Six particles on a line with contact forces, of masses 1, 1, 1, 1, 3 and 3

In the 1D continuum (ħ = 1), six particles with masses 1, 1, 1, 1, 3 and 3 have
H = p₁²/2 + p₂²/2 + p₃²/2 + p₄²/2 + p₅²/6 + p₆²/6 − 3δ(x₁₂) − 3δ(x₁₃) − 3δ(x₁₄) − 6δ(x₁₅) − 6δ(x₁₆) − 3δ(x₂₃) − 3δ(x₂₄) − 6δ(x₂₅) − 6δ(x₂₆) − 3δ(x₃₄) − 6δ(x₃₅) − 6δ(x₃₆) − 6δ(x₄₅) − 6δ(x₄₆) − δ(x₅₆).
E is the bottom of the spectrum at zero total momentum, with no exchange symmetry imposed. Here xᵢⱼ = xᵢ − xⱼ.

Final and intermediate bounds are rounded outwards (lower ones down, upper ones up). Percentage gaps come from the printed bounds.

1. Pairs. If the momentum k is conjugate to a separation x, the lowest level of ak² − gδ(x) is −g²/(4a). A sum of such terms is at least the sum of their minima, and repulsions can be dropped. If each particle splits its kinetic energy equally among its pairs, they get a = 0.2, 0.2, 0.2, 2/15, 2/15, 0.2, 0.2, 2/15, 2/15, 0.2, 2/15, 2/15, 2/15, 2/15, 1/15, and E ≥ −(6·9/0.2 + 8·36/(2/15) + 1/(1/15))/4 = −2445/4 ≥ −611.3.

2. Local energy. The kinks of ψ = exp(−(3/2)(|x₁₂| + |x₁₃| + |x₁₄| + 3|x₁₅| + 3|x₁₆| + |x₂₃| + |x₂₄| + 3|x₂₅| + 3|x₂₆| + |x₃₄| + 3|x₃₅| + 3|x₃₆| + 3|x₄₅| + 3|x₄₆| + |x₅₆|)) cancel every δ. With the particles in a given order, ψ decays along each gap at a rate that sums the coefficients across it. Let Q = Σ (change of rate at a particle)²/(its mass). With rates in units of 3/2, Hψ/ψ = −(9/8)Q. Up to symmetry, with relative multiplicities marked ×, the orders are
123456 (×2): rates 9, 16, 21, 24, 13; Q = 9² + 7² + 5² + 3² + 11²/3 + 13²/3 = 782/3
123546 (×2): rates 9, 16, 21, 16, 13; Q = 9² + 7² + 5² + 5²/3 + 3² + 13²/3 = 686/3
123564 (×2): rates 9, 16, 21, 16, 9; Q = 9² + 7² + 5² + 5²/3 + 7²/3 + 9² = 782/3
125346 (×2): rates 9, 16, 17, 16, 13; Q = 9² + 7² + 1²/3 + 1² + 3² + 13²/3 = 590/3
125364 (×2): rates 9, 16, 17, 16, 9; Q = 9² + 7² + 1²/3 + 1² + 7²/3 + 9² = 686/3
125634: rates 9, 16, 17, 16, 9; Q = 9² + 7² + 1²/3 + 1²/3 + 7² + 9² = 782/3
152346 (×2): rates 9, 16, 17, 16, 13; Q = 9² + 7²/3 + 1² + 1² + 3² + 13²/3 = 494/3
152364: rates 9, 16, 17, 16, 9; Q = 9² + 7²/3 + 1² + 1² + 7²/3 + 9² = 590/3
512346: rates 13, 16, 17, 16, 13; Q = 13²/3 + 3² + 1² + 1² + 3² + 13²/3 = 398/3
By Barta's inequality a worst order, 123456, gives E ≥ −(9/8)·(782/3) = −1173/4 ≥ −293.3.

3. The same ψ as a trial state. An order's weight is its relative multiplicity (1 unless marked) over the product of its rates:
Σ weights = 2/943488 + 2/628992 + 2/435456 + 2/509184 + 2/352512 + 1/352512 + 2/509184 + 1/352512 + 1/735488 ≤ 0.000030455,
Σ weights·Q = (1564/3)/943488 + (1372/3)/628992 + (1564/3)/435456 + (1180/3)/509184 + (1372/3)/352512 + (782/3)/352512 + (988/3)/509184 + (590/3)/352512 + (398/3)/735488 ≥ 0.0066712,
so E ≤ −(9/8)·0.0066712/0.000030455 ≤ −246.4.

Result: −293.3 ≤ E ≤ −246.4. Relative to the trial state's total binding, 246.4, the gaps are 148% (equal shares) and 19.0% (local energy). Orders equivalent to 123456 hold 7.0% of ψ², and those equivalent to 125364, with the largest weight, hold 18.6%.

Second case. Six particles with masses 1, 1, 1, 1, 3 and 3 have
H = p₁²/2 + p₂²/2 + p₃²/2 + p₄²/2 + p₅²/6 + p₆²/6 − 3δ(x₁₂) − 3δ(x₁₃) − 3δ(x₁₄) − 2δ(x₁₅) − 2δ(x₁₆) − 3δ(x₂₃) − 3δ(x₂₄) − 2δ(x₂₅) − 2δ(x₂₆) − 3δ(x₃₄) − 2δ(x₃₅) − 2δ(x₃₆) − 2δ(x₄₅) − 2δ(x₄₆) − 3δ(x₅₆).

1. Pairs. If each particle splits its kinetic energy equally among its pairs, they get a = 0.2, 0.2, 0.2, 2/15, 2/15, 0.2, 0.2, 2/15, 2/15, 0.2, 2/15, 2/15, 2/15, 2/15, 1/15, and E ≥ −(6·9/0.2 + 8·4/(2/15) + 9/(1/15))/4 = −161.25.

2. Local energy. The kinks of ψ = exp(−(3/2)(|x₁₂| + |x₁₃| + |x₁₄| + |x₁₅| + |x₁₆| + |x₂₃| + |x₂₄| + |x₂₅| + |x₂₆| + |x₃₄| + |x₃₅| + |x₃₆| + |x₄₅| + |x₄₆| + 3|x₅₆|)) cancel every δ. With rates in units of 3/2, Hψ/ψ = −(9/8)Q. Up to symmetry, with relative multiplicities marked ×, the orders are
123456 (×2): rates 5, 8, 9, 8, 7; Q = 5² + 3² + 1² + 1² + 1²/3 + 7²/3 = 158/3
123546 (×2): rates 5, 8, 9, 10, 7; Q = 5² + 3² + 1² + 1²/3 + 3² + 7²/3 = 182/3
123564 (×2): rates 5, 8, 9, 10, 5; Q = 5² + 3² + 1² + 1²/3 + 5²/3 + 5² = 206/3
125346 (×2): rates 5, 8, 11, 10, 7; Q = 5² + 3² + 3²/3 + 1² + 3² + 7²/3 = 190/3
125364 (×2): rates 5, 8, 11, 10, 5; Q = 5² + 3² + 3²/3 + 1² + 5²/3 + 5² = 214/3
125634: rates 5, 8, 11, 8, 5; Q = 5² + 3² + 3²/3 + 3²/3 + 3² + 5² = 74
152346 (×2): rates 5, 10, 11, 10, 7; Q = 5² + 5²/3 + 1² + 1² + 3² + 7²/3 = 182/3
152364: rates 5, 10, 11, 10, 5; Q = 5² + 5²/3 + 1² + 1² + 5²/3 + 5² = 206/3
512346: rates 7, 10, 11, 10, 7; Q = 7²/3 + 3² + 1² + 1² + 3² + 7²/3 = 158/3
By Barta's inequality the worst order, 125634, gives E ≥ −(9/8)·74 = −83.25.

3. The same ψ as a trial state.
Σ weights = 2/20160 + 2/25200 + 2/18000 + 2/30800 + 2/22000 + 1/17600 + 2/38500 + 1/27500 + 1/53900 ≤ 0.00060921,
Σ weights·Q = (316/3)/20160 + (364/3)/25200 + (412/3)/18000 + (380/3)/30800 + (428/3)/22000 + 74/17600 + (364/3)/38500 + (206/3)/27500 + (158/3)/53900 ≥ 0.039096,
so E ≤ −(9/8)·0.039096/0.00060921 ≤ −72.19.

Result: −83.25 ≤ E ≤ −72.19. Relative to the trial state's total binding, 72.19, the gaps are 123% (equal shares) and 15.3% (local energy). Orders equivalent to 125634 hold 9.3% of ψ², and those equivalent to 123564, with the largest weight, hold 18.2%.